What an optimal T2′ certificate looks like: the molecule FNSi (SMILES N#[Si]F) with its N–Si bond stretched to 2.10 Å, in 6-31G

The molecule FNSi (SMILES N#[Si]F), with its N–Si bond stretched from 1.55 to 2.10 Å. Its nuclei are fixed at these points, in Å:
N 0 0 2.083
Si 0 0 −0.017
F 0 0 −1.593
We keep 16 electrons in 24 localized RHF/6-31G orbitals, and freeze 14 core electrons. Filled in Hartree–Fock: 1 = s(N), 2 = πx(N–Si), 3 = πy(N–Si), 4 = s(Si), 5 = σ(Si–F), 6 = sp(F), 7 = px(F), 8 = py(F). Empty: 9 = pz(N), 10 = πx*(N–Si), 11 = πy*(N–Si), 12 = σ*(Si–F). Outer (empty, and beyond the valence shells): 13–16 = s, px, py, pz on N; 17–20 = s, px, py, pz on Si; 21–24 = s, px, py, pz on F.

H is the Hamiltonian in these orbitals, defined by its integrals rounded to doubles, and E₀ is its lowest singlet energy, in this finite basis and not the continuum. Energies are in millihartree, measured from the Hartree–Fock energy, rounded to −442.50452 hartree. Hartree–Fock means the solution that our iterations reach, which need not be the lowest. Bounds are proved, rounding errors included, and other numbers are only computed. The bounds are rounded outwards, and the windows between them come from the printed numbers. A solve can stop short of its optimum, usually by under 0.1 millihartree, so two solves of the same program can differ slightly.

A lower bound L comes from a semidefinite program that writes H − L as a sum of squares, plus terms that vanish at this electron number and spin. The P, Q and G conditions supply the squares O†O in which O is a sum of terms a_p a_q (P), of terms a†_p a†_q (Q), or of terms a†_p a_q and a constant (G). The T2′ condition supplies (C + u)†(C + u) + (C + v)(C + v)†, whose three-body parts cancel. Here C is a sum of cubic terms a†_p a_q a_r, and u and v are sums of single annihilators. We use the doublet part of T2′, in which C has spin ½ and is a sum of terms E_pq a_r, where E_pq = a†_p↑ a_q↑ + a†_p↓ a_q↓. The dual program minimizes the energy over one- and two-electron density matrices that give the vanishing terms a zero mean and no allowed square a negative one. No real state need have these relaxed density matrices. A square's mean is a quadratic form in its coefficients, so each condition says that this form's matrix has no negative eigenvalue. To write it, we normal-order the terms with respect to Hartree–Fock, and count distinct products of spin-orbital operators as orthonormal.

An upper bound comes from a trial state, for which we try two or more choices of orbitals and starting point, suggested by a rough solve with T2′, and keep the most promising. Apart from the bound, we compute the state's second-order perturbation correction, from a random sample of its terms if there are too many to sum. After the rough solve, each solve starts near the trial state's density matrices or from an earlier solution, so a relaxed value that hardly affects the lower bound can stay too close to the trial state's.

A selected-CI trial state of about 2 million determinants in natural orbitals gives E₀ ≤ −363.9, and second-order perturbation theory would lower its energy by 2.4. P, Q and G give E₀ ≥ −451.4, so the window between the bounds is 87.5 wide. Adding T2′ gives E₀ ≥ −374.5, a window of 10.6.

Where the energy is. The pair energy of two occupied orbitals is the mean of the terms of H that move an electron from each into the empty orbitals.
pair (a selection) | in the trial state | relaxed, with P, Q and G | relaxed, with T2′ too
2,2: πx(N–Si), πx(N–Si) | −21.4 | −22.4 | −21.2
2,3: πx(N–Si), πy(N–Si) | −26.0 | −28.2 | −25.9
2,4: πx(N–Si), s(Si) | −21.5 | −23.7 | −21.3
4,4: s(Si), s(Si) | −11.7 | −20.9 | −12.8
5,8: σ(Si–F), py(F) | −16.3 | −19.2 | −16.7
7,8: px(F), py(F) | −18.1 | −20.1 | −18.6

Where the slack is. The certificate isn't unique, since a conserved quantity such as N̂ times an annihilator can be moved between C and u and v. We move all of those out of C, which makes its coefficients traceless. A block's weight is the sum of its squared coefficients, its rank counts its orthogonal squares that weigh over 1 millihartree, and its slack is the mean of its squares in the trial state. The slacks add up to the window, apart from rounding. A spin multiplet of squares counts once in the rank, and in full in the weight. With T2′, the ranks can depend on how many squares our solver starts with, and need not be what the optimum requires. With P, Q and G alone:
block | rank | weight | slack
singlet P | 126 | 9700 | 8.40
triplet P | 90 | 23000 | 8.05
singlet Q | 25 | 2600 | 7.03
triplet Q | 11 | 1000 | 2.05
singlet G | 127 | 28000 | 46.65
triplet G | 76 | 9500 | 15.19
With T2′:
block | rank | weight | slack
singlet P | 53 | 3200 | 0.30
triplet P | 21 | 1000 | 0.01
singlet Q | 11 | 1700 | 0.34
triplet Q | 0 | under 1 | 0.00
singlet G | 35 | 4200 | 1.46
triplet G | 1 | 1.6 | 0.00
T2′ | 32 | 34000 | 8.37

Dressed annihilators. The Hartree–Fock state is annihilated by a_s if s is empty and by a†_s if s is filled. So call a_s the leading term of s, in u if s is empty and in v if it is filled. Let Z be the Gram matrix of the T2′ squares' coefficients, shared equally between the two spins, and let W be its block on the leading terms. Column s of Z W⁻¹ defines a square τ_s with the coefficient 1 on the leading term of s and 0 on the other leading terms. Here W is nearly singular, so in forming the τ_s we don't count the leading term of 9. With no repulsion, W could be f − μ on the empty orbitals and μ − f on the filled ones, for the Fock matrix f and a Fermi level μ. The table compares them, for the valence orbitals and one outer orbital of each type. It then gives, in thousandths, the trial state's mean of the leading term's square alone (n_s or 1 − n_s, for one spin), its mean of τ_s, and the mean of τ_s at the relaxed density matrices of P, Q and G, where a negative value is a violation. We start the solver with each W_ss near |f_ss − μ|. We stop it once the bound has settled, so a W_ss that hardly affects the bound can still be well off its optimal value.
orbital (a selection) | f_ss | W_ss | leading term alone | τ_s | τ_s, relaxed
1 s(N) | −892 | 313 | 18.4 | 1.27 | −16.1
2 πx(N–Si) | −355 | 19 | 130.4 | 20.49 | −35.2
3 πy(N–Si) | −355 | 19 | 130.4 | 20.08 | −32.7
4 s(Si) | −599 | 206 | 118.9 | 4.13 | −40.2
5 σ(Si–F) | −1335 | 773 | 19.0 | 0.77 | −6.2
6 sp(F) | −1078 | 532 | 11.6 | 0.76 | −6.6
7 px(F) | −717 | 196 | 10.9 | 0.94 | −3.1
8 py(F) | −717 | 197 | 10.9 | 0.93 | −3.1
9 pz(N) | 192 | 81 | 132.8 | – | –
10 πx*(N–Si) | 17 | 63 | 126.1 | 5.51 | −60.9
11 πy*(N–Si) | 17 | 64 | 126.1 | 5.51 | −60.8
12 σ*(Si–F) | 304 | 276 | 17.9 | 1.18 | −13.8
13 outer s(N) | 1302 | 1089 | 4.3 | 0.16 | −0.8
14 outer px(N) | 1002 | 810 | 5.8 | 0.21 | −2.5
17 outer s(Si) | 289 | 297 | 2.1 | 0.27 | −1.4
18 outer px(Si) | 333 | 347 | 1.6 | 0.28 | −1.1
21 outer s(F) | 1987 | 1829 | 3.6 | 0.09 | −1.1
22 outer px(F) | 1469 | 1338 | 7.0 | 0.11 | −1.4

Off the diagonal:
orbitals (a selection) | f_st | W_st
5,6 (occupied) | −422 | 373
4,5 (occupied) | −165 | 130
1,4 (occupied) | −136 | 75
1,5 (occupied) | 31 | −24
12,21 (empty) | 252 | 244
9,16 (empty) | −199 | −101
13,21 (empty) | −178 | −152
13,16 (empty) | −150 | −114

Double excitations. If the state has the amplitude t on the excitation i↑ j↓ → a↑ b↓, then to first order τ_a needs the term −t E_bj a_i and τ_i the term t E_jb a_a, in order to vanish on it. First-order perturbation theory with the diagonal of f gives t = −(ai|bj)/Δ, where Δ = f_aa + f_bb − f_ii − f_jj. The trial state's counterpart is ⟨a†_a↑ a†_b↓ a_j↓ a_i↑⟩.
i,j → a,b (a selection) | (ai|bj) | Δ | first-order t | trial state | coefficient in τ_a | in τ_i
1,1 → 9,9: s(N), s(N) → pz(N), pz(N) | 129 | 2168 | −0.060 | −0.055 | – | −0.141
2,2 → 14,10: πx(N–Si), πx(N–Si) → outer px(N), πx*(N–Si) | −56 | 1729 | 0.032 | 0.027 | −0.038 | 0.162
3,2 → 10,11: πy(N–Si), πx(N–Si) → πx*(N–Si), πy*(N–Si) | 8 | 744 | −0.011 | −0.065 | 0.013 | 0.001
3,2 → 11,10: πy(N–Si), πx(N–Si) → πy*(N–Si), πx*(N–Si) | 73 | 744 | −0.098 | −0.083 | 0.103 | −0.097
3,3 → 9,9: πy(N–Si), πy(N–Si) → pz(N), pz(N) | 27 | 1094 | −0.025 | −0.051 | – | −0.059
3,3 → 11,11: πy(N–Si), πy(N–Si) → πy*(N–Si), πy*(N–Si) | 88 | 744 | −0.118 | −0.158 | 0.116 | −0.110
3,4 → 11,9: πy(N–Si), s(Si) → πy*(N–Si), pz(N) | −53 | 1163 | 0.046 | 0.121 | −0.089 | 0.115
3,4 → 11,12: πy(N–Si), s(Si) → πy*(N–Si), σ*(Si–F) | −14 | 1275 | 0.011 | 0.026 | −0.041 | 0.034
3,5 → 11,9: πy(N–Si), σ(Si–F) → πy*(N–Si), pz(N) | 12 | 1899 | −0.006 | −0.032 | 0.019 | −0.022
4,3 → 11,9: s(Si), πy(N–Si) → πy*(N–Si), pz(N) | −9 | 1163 | 0.008 | 0.067 | −0.058 | 0.044
4,4 → 9,9: s(Si), s(Si) → pz(N), pz(N) | 45 | 1582 | −0.028 | −0.044 | – | −0.052
4,4 → 10,10: s(Si), s(Si) → πx*(N–Si), πx*(N–Si) | 61 | 1232 | −0.050 | −0.039 | 0.079 | −0.076
5,5 → 12,12: σ(Si–F), σ(Si–F) → σ*(Si–F), σ*(Si–F) | 96 | 3278 | −0.029 | −0.034 | 0.020 | −0.037
6,6 → 24,24: sp(F), sp(F) → outer pz(F), outer pz(F) | 108 | 5432 | −0.020 | −0.024 | 0.025 | −0.017
7,7 → 22,22: px(F), px(F) → outer px(F), outer px(F) | 167 | 4372 | −0.038 | −0.041 | 0.040 | −0.026
7,8 → 22,23: px(F), py(F) → outer px(F), outer py(F) | 130 | 4372 | −0.030 | −0.029 | 0.029 | −0.019

Other terms. These are the largest coefficients of E_pq a_r in some of the τ_s. Before each we give the integral (sr|pq), to which its product with a†_s contributes.

τ_4, led by s(Si):
p,q,r | (sr|pq) | coefficient
16,16,9: outer pz(N), outer pz(N), pz(N) | −76 | 0.16
9,9,9: pz(N), pz(N), pz(N) | −113 | 0.14
16,9,16: outer pz(N), pz(N), outer pz(N) | −20 | 0.14
1,9,1: s(N), pz(N), s(N) | −37 | 0.13
1,1,9: s(N), s(N), pz(N) | −108 | 0.12
17,11,19: outer s(Si), πy*(N–Si), outer py(Si) | −10 | 0.11
17,10,18: outer s(Si), πx*(N–Si), outer px(Si) | −10 | 0.11
17,19,11: outer s(Si), outer py(Si), πy*(N–Si) | −43 | 0.11

τ_5, led by σ(Si–F):
p,q,r | (sr|pq) | coefficient
5,5,5: σ(Si–F), σ(Si–F), σ(Si–F) | 965 | −0.13
6,6,6: sp(F), sp(F), sp(F) | 23 | 0.12
24,24,5: outer pz(F), outer pz(F), σ(Si–F) | 650 | −0.11
23,23,5: outer py(F), outer py(F), σ(Si–F) | 663 | −0.11
22,22,5: outer px(F), outer px(F), σ(Si–F) | 663 | −0.11
7,7,5: px(F), px(F), σ(Si–F) | 778 | −0.10
8,8,5: py(F), py(F), σ(Si–F) | 778 | −0.10
21,21,5: outer s(F), outer s(F), σ(Si–F) | 629 | −0.09

τ_7, led by px(F):
p,q,r | (sr|pq) | coefficient
22,22,7: outer px(F), outer px(F), px(F) | 724 | −0.18
6,6,7: sp(F), sp(F), px(F) | 804 | −0.17
23,23,7: outer py(F), outer py(F), px(F) | 664 | −0.17
21,21,7: outer s(F), outer s(F), px(F) | 639 | −0.16
24,24,7: outer pz(F), outer pz(F), px(F) | 656 | −0.15
7,7,7: px(F), px(F), px(F) | 848 | −0.14
8,8,7: py(F), py(F), px(F) | 766 | −0.13
12,21,7: σ*(Si–F), outer s(F), px(F) | 140 | −0.13

τ_12, led by σ*(Si–F):
p,q,r | (sr|pq) | coefficient
5,5,12: σ(Si–F), σ(Si–F), σ*(Si–F) | 501 | 0.11
1,1,9: s(N), s(N), pz(N) | −28 | −0.09
9,9,12: pz(N), pz(N), σ*(Si–F) | 250 | −0.09
9,9,21: pz(N), pz(N), outer s(F) | −30 | 0.09
1,1,12: s(N), s(N), σ*(Si–F) | 235 | −0.09
15,15,12: outer py(N), outer py(N), σ*(Si–F) | 218 | −0.09
14,14,12: outer px(N), outer px(N), σ*(Si–F) | 218 | −0.09
8,8,12: py(F), py(F), σ*(Si–F) | 427 | 0.08

How the squares rebuild H. The term a†_s↑ a†_p↓ a_q↓ a_r↑ has the coefficient (sr|pq) in H. The T2′ squares supply it through products of a cubic term with a single operator from u or v, which can carry any of the four indices, and through products of two cubic terms. Up to rounding, the parts in each row add up to the integral.
integral (a selection) | value | single s | single r | single p | single q | two cubic terms | P | Q and G
(1,9|13,16) | 79 | 34 | 11 | 4 | 4 | 16 | 7 | 2
(5,8|5,8) | 101 | 11 | 6 | 11 | 6 | 4 | 0 | 62
(5,8|21,23) | 74 | 13 | 10 | 9 | 34 | 9 | 0 | 1
(6,8|6,8) | 107 | 11 | 4 | 11 | 4 | −2 | 0 | 79
(6,8|21,23) | 80 | 19 | 7 | 10 | 36 | 8 | 0 | 0
(7,22|8,23) | 130 | 4 | 40 | 4 | 40 | −5 | 0 | 47
(8,23|8,23) | 167 | 6 | 56 | 6 | 56 | −10 | 1 | 52
(9,16|9,16) | 114 | 0 | 40 | 0 | 40 | 1 | 18 | 14
(21,23|21,23) | 84 | 2 | 32 | 2 | 32 | 6 | 11 | 0